Bound states of a waveguide link with two leads

· · · A · · · · ·
· · · B · · · · ·
· · · C · · · · ·
↑ · D E F G H I ·
J K L M · N O P →
Q · R · · S · · ·
· · T · · · · · ·

The lettered columns are 2, 2, 2, 2, 2, 2, 2 and 2 wide, and the rows, from the top, 2, 2, 2, 1, 1, 2 and 2 high. Each arrow continues its row or column to infinity. With hard walls, bound the eigenvalues λₙ of −∇² below the continuum.

Bounds are rounded outwards (lower ones down, upper ones up). Gaps and binding energies come from the printed numbers, and a percentage after "at most" is rounded up.

The leads are 1 and 2 wide, so the continuum's edge is π²/4 = 2.46740110. Cutting off the leads and separating these pieces, with Neumann conditions on all sides that aren't entirely wall, can only lower any level that lies below the edge:

piece | size | hard on | levels/π²
ABC | 2×6 | left, right, top | too high: (1/2)² + (1/12)² = 37/144
DL | 2×2 | top | 0 + (1/4)² = 1/16; too high: (1/2)² + (1/4)² = 5/16
EM | 2×2 | bottom | 0 + (1/4)² = 1/16; too high: (1/2)² + (1/4)² = 5/16
FG | 4×1 | top | too high: 0 + (1/2)² = 1/4
HIOP | 4×2 | bottom, top | too high: 0 + (1/2)² = 1/4
JQ, NS | 2×3 | left, bottom | (1/4)² + (1/6)² = 13/144; too high: (1/4)² + (1/2)² = 5/16
K | 2×1 | bottom, top | too high: 0 + 1 = 1
RT | 2×4 | left, right, bottom | too high: (1/2)² + (1/8)² = 17/64

With four values below 1/4, at most four levels lie there. Hard walls around ABCEM give 17/64, too high to show binding.

Cut each lead off. A hard wall at the cut raises the levels. A Robin wall with the coefficient κ = √(t − ε), where t is that lead's threshold, can only lower any level that lies below the energy ε. With ε at the edge, finite elements (Lehmann–Goerisch from below, Ritz from above) bracket the count:

lead kept, in widths | Robin levels ≥ | hard levels ≤ | count | time
0 | 2.033, 2.327, 2.437, 2.574 | 2.035, 2.329, 2.576 | 2 to 3 | 0.4 s
1/2 | 2.033, 2.327, 2.467, 2.574 | 2.035, 2.329, 2.576 | 2 to 3 | 0.4 s
3/2 | 2.033, 2.327, 2.467, 2.574 | 2.035, 2.329, 2.576 | 2 to 3 | 0.4 s

Putting ε at each level gives the lower bounds below, and trial tails that decay at the rate κ give the upper ones. Binding is the edge minus the upper bound.

n | widest lead's κ | lower | upper | binding/edge | gap/binding
1 | 0.6581 | 2.03400 | 2.03413 | 17.6% | 0.030%
2 | 0.3731 | 2.32792 | 2.32809 | 5.65% | 0.12%
3 | 0.0009998 | 2.467400 | – | at most 0.000045% | –

So between 2 and 3 levels lie below the edge. The maps give the trial probabilities in percent (uncertified), with the sign of ψ, or ± where both signs matter.

n = 1, with under 1% in the leads:
 ·  ·  · <1  ·  ·  ·  ·
 ·  ·  ·  1  ·  ·  ·  ·
 ·  ·  · 11  ·  ·  ·  ·
 ·  · 12 26 <1 <1 <1 <1
<1 <1 26 12  · <1 <1 <1
<1  · 11  ·  · <1  ·  ·
 ·  ·  1  ·  ·  ·  ·  ·

n = 2, with under 1% in the leads (rounding makes the sum 99%):
  ·   ·   ·  <1   ·   ·   ·   ·
  ·   ·   ·  <1   ·   ·   ·   ·
  ·   ·   ·  <1   ·   ·   ·   ·
  ·   ·  <1  <1  <1 +17 +13  +1
 <1  <1  <1  <1   · +38 +14  +1
 <1   ·  <1   ·   · +15   ·   ·
  ·   ·  <1   ·   ·   ·   ·   ·